Zero-point energy of ⁹Be¹⁶O⁺ from local energies

The ²Π state of ⁹Be¹⁶O⁺, not rotating and with electron spin ignored, is modelled in cm⁻¹ on the whole line by

H = −11.7 d²/dx² + V, V = 33290y² + 2300y³ + 2000y⁴, y = 1 − e⁻ˣ < 1.

Here x = 2(r − 1.432) for a bond length r in Å, and the reduced mass 5.7643 u gives the kinetic coefficient K = 11.7. V was fitted to CCSD(T)/def2-TZVPP energies from 1.20 to 1.84 Å (rms error 2 cm⁻¹ about its unrounded minimum) and made to keep a single well outside that range; the rounded numbers define H.

Enclose the lowest eigenvalue E₀, and test the spectroscopic formulas for ⁹Be¹⁶O⁺ against it. All claims are about this model, not about experiment.

Bounds, including any figure marked "at least", are rounded outwards (lower ones down, upper ones up). Slacks and percentages come from the printed numbers.

Expanding, V = 33290(x² − 0.9309x³ + 0.5398x⁴ + …). Perturbation theory then gives levels Y₀₀ + ωₑ(v + ½) − ωₑxₑ(v + ½)², with ωₑ = 2√(11.7·33290) = 1248.18749, ωₑxₑ = 9.53782 and Dunham's constant Y₀₀ = 0.15033.

A Morse curve D(y − η)² has levels (2v + 1)√(KD)(1 − η) − K(v + ½)². With D = 32687 and η = −0.00052, V minus that curve is about −0.008839 − 33.99y + 603y² + 2300y³ + 2000y⁴, which is at least −0.45 (lowest at y = 0.025). So

E₀ ≥ √(11.7·32687)·1.00052 − 11.7/4 − 0.45 ≥ 615.3.

For A = d/dx + W(y), H = K A†A + U with U = V − KW² + K(1 − y)dW/dy, so E₀ ≥ min U. A linear W repeats the Morse comparison. A term wy² in W would cancel the 2300y³ at w ≈ 1.84, and keeps U bounded below for |w| < √(2000/11.7) = 13.1. Take

W = −0.4655 + 53.35y + 1.84y²,
U ≈ 621.66 − 0.01345y − 33.82y² + 2.962y³ + 1960y⁴.

U has minima 621.513 at y = −0.093 and 621.515 at y = 0.092, so E₀ ≥ 621.51. That removes 95% of the Morse bound's slack. It is still 0.35 under the best upper bound below, 621.857007. In an uncertified grid solution the discarded K⟨A†A⟩ accounts for 0.00058 cm⁻¹, and the rest is the mean of U above the bound.

From above, take φ = exp(−52.95x − 53.4e⁻ˣ). Integrating by parts, 106.8⟨yⁿ⁺¹⟩ = (0.9 − n)⟨yⁿ⟩ + n⟨yⁿ⁻¹⟩, so ⟨y⟩ = 0.008427, ⟨y²⟩ = 0.0093554055, ⟨y³⟩ = 6.1451×10⁻⁵ and ⟨y⁴⟩ = 0.00026158. The kinetic energy is 11.7·52.95/2, and

E₀ ≤ ⟨H⟩ ≈ 309.75750 + 311.44145 + 0.14134 + 0.52317, at most 621.8635.

The local energy Hφ/φ ≈ 622.41 − 62.48y − 73.25y² + 2300y³ + 2000y⁴ has variance σ² = 23.586. Also V ≥ 32800(y + 0.002)² − 7, which puts E₁ above 1828. Temple's inequality, E₀ ≥ ⟨H⟩ − σ²/(E₁ − ⟨H⟩), then lowers ⟨H⟩ by 23.586/(1828 − 621.8635) ≈ 0.01956, to E₀ ≥ 621.8438.

Now multiply φ by a polynomial F(y). Any positive ψ gives Barta's bound E₀ ≥ min Hψ/ψ, which is the factorization with W = −ψ′/ψ; a linear program chooses F for it. Temple's bound uses the F of lowest energy (Ritz's). Each slack is the distance below 621.857007, relative to the anharmonic shift |E₀ − ωₑ/2| = 2.24.

degree ≤ | Barta | slack | Temple | slack | Ritz (upper) | time
0 | 252.5 | 16500% | 621.8438 | 0.59% | 621.8635 | 300 ms
2 | 617.5 | 195% | 621.844 | 0.58% | 621.8634 | 400 ms
4 | 621.13 | 32% | 621.856919 | 0.0039% | 621.857027 | 500 ms
6 | 621.807 | 2.2% | 621.857006 | 4.5×10⁻⁵% | 621.857007 | 700 ms
8 | 621.8550 | 0.090% | 621.857006 | 4.5×10⁻⁵% | 621.857007 | 3.3 s

Barta's certificate for degree ≤ 6 is F = 1 + 0.016154y + 0.0264y² − 0.589y³ − 0.846y⁴ − 0.47y⁵ + 0.87y⁶. Its local energy dips to 621.8096 at y = −0.204, 621.8072 at y = −0.025 and 621.8079 at y = 0.135, while φ has an rms width of 0.096 in y. Sturm's theorem shows that neither F nor (H − 621.807)(Fφ)/φ has a root with y ≤ 1.

Barta's bound passes Temple's for φ alone at degree 8. For ⁹Be¹⁶O⁺ the best enclosure is 621.857006 ≤ E₀ ≤ 621.857007 cm⁻¹. Hence ωₑ/2 = 624.09 is too high by at least 2.2, ωₑ/2 − ωₑxₑ/4 = 621.709 is too low by at least 0.14 and ωₑ/2 − ωₑxₑ/4 + Y₀₀ = 621.85962 is too high by at least 0.0026.

Gaps and ratios use the printed bounds unless stated. Intermediate decimals and uncertified values are each rounded from full precision. The final lower bound is the table's at degree 6, and the worked certificates are lower rungs.